Stability against breakup of a biexciton with hole masses 10 and 2 and electron masses 10 and 1 in a plane

Four point charges move in a continuous plane, with H = Σ pᵢ²/2mᵢ + Σᵢ<ⱼ qᵢqⱼ/rᵢⱼ and ħ = 1. Particles 1 to 4 have charges +1, −1, +1, −1 and masses 10, 10, 2, 1. E is the bottom of the spectrum, at zero total momentum. Labels such as 12 name groups of particles. Is there a bound state, and by how much?

All bounds are rounded outwards (lower ones down, upper ones up). Percentages come from the printed numbers and, except the first trial function's, are rounded down.

By the HVZ theorem the continuum starts at the lowest breakup into two fragments. A trial energy proves binding only against lower bounds on those. A fragment with no attraction counts as 0, and a pair with attraction −g/r and ν = 1/mᵢ + 1/mⱼ has −2g²/ν. Triples are bounded below by a verified local energy (Barta) or by their pairs. Upper bounds come from Gaussians or from their own breakups. Rounded outwards:
12: g = 1, ν = 0.2, energy −10
14: g = 1, ν = 1.1, energy [−1.81819, −1.81818]
23: g = 1, ν = 0.6, energy [−3.33334, −3.33333]
34: g = 1, ν = 1.5, energy [−1.33334, −1.33333]
123: [−10.01496, −10.00000], not shown to be below its pair 12
124: [−10.01400, −10.00000], not shown to be below its pair 12
134: [−1.91408, −1.89746], at least 4.3% below its pair 14
234: [−3.34680, −3.33333], not shown to be below its pair 23

The breakups are:
fragments | their charges | energy
12 + 34 | 0, 0 | [−11.33334, −11.33333]
124 + 3 | −1, +1 | [−10.01400, −10.00000]
123 + 4 | +1, −1 | [−10.01496, −10.00000]
14 + 23 | 0, 0 | [−5.15153, −5.15151]
234 + 1 | −1, +1 | [−3.34680, −3.33333]
134 + 2 | +1, −1 | [−1.91408, −1.89746]
13 + 24 | +2, −2 | 0
The lowest is 12 + 34.

A first trial function is exp(−Σ aᵢⱼrᵢⱼ²), with a₁₂ = 39, a₁₄ = 0.0087, a₂₃ = 0.029, a₃₄ = 0.69 and the rest zero. Its kinetic energy is Σaν ≈ (39 × 0.2 + 0.0087 × 1.1 + 0.029 × 0.6 + 0.69 × 1.5) ≈ 8.86. Each ⟨1/r⟩ is √(2π/Ω), where Ω is the pair's resistance in a network of conductances aᵢⱼ: Ω₁₂ = 0.02564, Ω₁₃ = 26.62, Ω₁₄ = 27.39, Ω₂₃ = 26.60, Ω₂₄ = 27.38, Ω₃₄ = 1.435. The potential energy is −15.65 + 0.4858 − 0.4790 − 0.4860 + 0.4790 − 2.092 ≈ −17.74. The total, about −8.88, is 22% short of −11.33334.

Sums of such Gaussians, with every aᵢⱼ locally optimized as a random search adds terms, under a growing cap on their widths, give in ball arithmetic the upper bounds U. Margins are relative, and rounded down.
Gaussians | U | margin below −11.33334 | seconds
1 | −8.892 | −21.6% | 0.06
3 | −10.906 | −3.78% | 0.2
8 | −11.280 | −0.471% | 0.6
20 | −11.32922 | −0.0364% | 1.4
60 | −11.33310 | −0.00212% | 3.0
200 | −11.33375 | 0.00361% | 11

U first passes −11.33334 with 200 Gaussians. The system is bound, by at least 4.10×10⁻⁴. A separate splitting of H into triples gives E ≥ −11.616, so the binding energy is at most 0.283.

In the last trial state (⟨1/r⟩ is rounded so as to raise the energy, and ⟨r⟩ is uncertified):
pairs | qᵢqⱼ | ⟨1/r⟩ | ⟨r⟩ | ⟨r⟩ of the pair alone
12 | −1 | 19.992 | 0.100 | 0.100
13 | +1 | 0.22684 | 11.6 | –
14 | −1 | 0.22374 | 11.6 | 0.550
23 | −1 | 0.23267 | 11.6 | 0.300
24 | +1 | 0.22104 | 11.6 | –
34 | −1 | 2.6665 | 0.750 | 0.750